The saturation field of the spin-(1, ½) XX two-leg ladder

Each cell n ∈ ℤ has spins aₙ and bₙ of lengths 1 and ½ (ħ = 1), and

H = H₀ − h Sᶻ_total, with H₀ = Σₙ [aˣₙaˣₙ₊₁ + aʸₙaʸₙ₊₁ + bˣₙbˣₙ₊₁ + bʸₙbʸₙ₊₁ + 1.5 (aˣₙbˣₙ + aʸₙbʸₙ)].

Bracket h_sat, the least h at which the polarized state is a ground state.

Upper bounds are rounded up.

The polarized state has ⟨H₀⟩ = 0 per cell. A magnon (one spin lowered by a step) of momentum k costs an eigenvalue of h + T, where the Hermitian matrix T has

T_aa = 2 cos k, T_bb = cos k, T_ab = 0.75√2.

With u = cos k, det(h + T) = h² + 3uh + 2u² − 1.125. This is h² + 3h + 0.875 at k = 0 and h² − 3h + 0.875 at k = π. Over all k, the largest root in h occurs at k = π. Below it a magnon lowers the energy, so h_sat ≥ h₁ = (6 + √22)/4 ≈ 2.67260.

For each spin let ν = s − Sᶻ and β = S⁺/√(2s). Then, summing the quadratic form over sites, H = const + β†(h + T)β + V, with

V = Σₙ h ν(aₙ)(ν(aₙ) − 1)/2.

Every part is nonnegative at h₁, so h_sat = h₁ exactly.

For comparison, H is the sum of the translates of

K = aˣ₁aˣ₂ + aʸ₁aʸ₂ + bˣ₁bˣ₂ + bʸ₁bʸ₂ + (3/4) (aˣ₁bˣ₁ + aʸ₁bʸ₁ + aˣ₂bˣ₂ + aʸ₂bʸ₂) − h[(1/2) (aᶻ₁ + aᶻ₂ + bᶻ₁ + bᶻ₂)],

whose polarized state lies below all its states with 1, 2, 3 and 4 magnons beyond h ≈ 2.672604, 2.182, 1.667 and 1.091 respectively (no larger number needs more than the highest of these), so h_sat ≤ 2.67261.

With coupling g on aˣₙbˣₙ + aʸₙbʸₙ, the cluster a₁…b₃ confirms each h₁ as h_sat to 0.00001:

g | h₁ | reached at
−1.5 | (6 + √22)/4 ≈ 2.6726 | k = π
0.375 | (24 + √82)/16 ≈ 2.0660 | k = π
0.75 | (12 + √34)/8 ≈ 2.2289 | k = π
2.25 | (12 + √178)/8 ≈ 3.1677 | k = π
3 | (3 + √19)/2 ≈ 3.6794 | k = π
4.5 | (6 + √166)/4 ≈ 4.7210 | k = π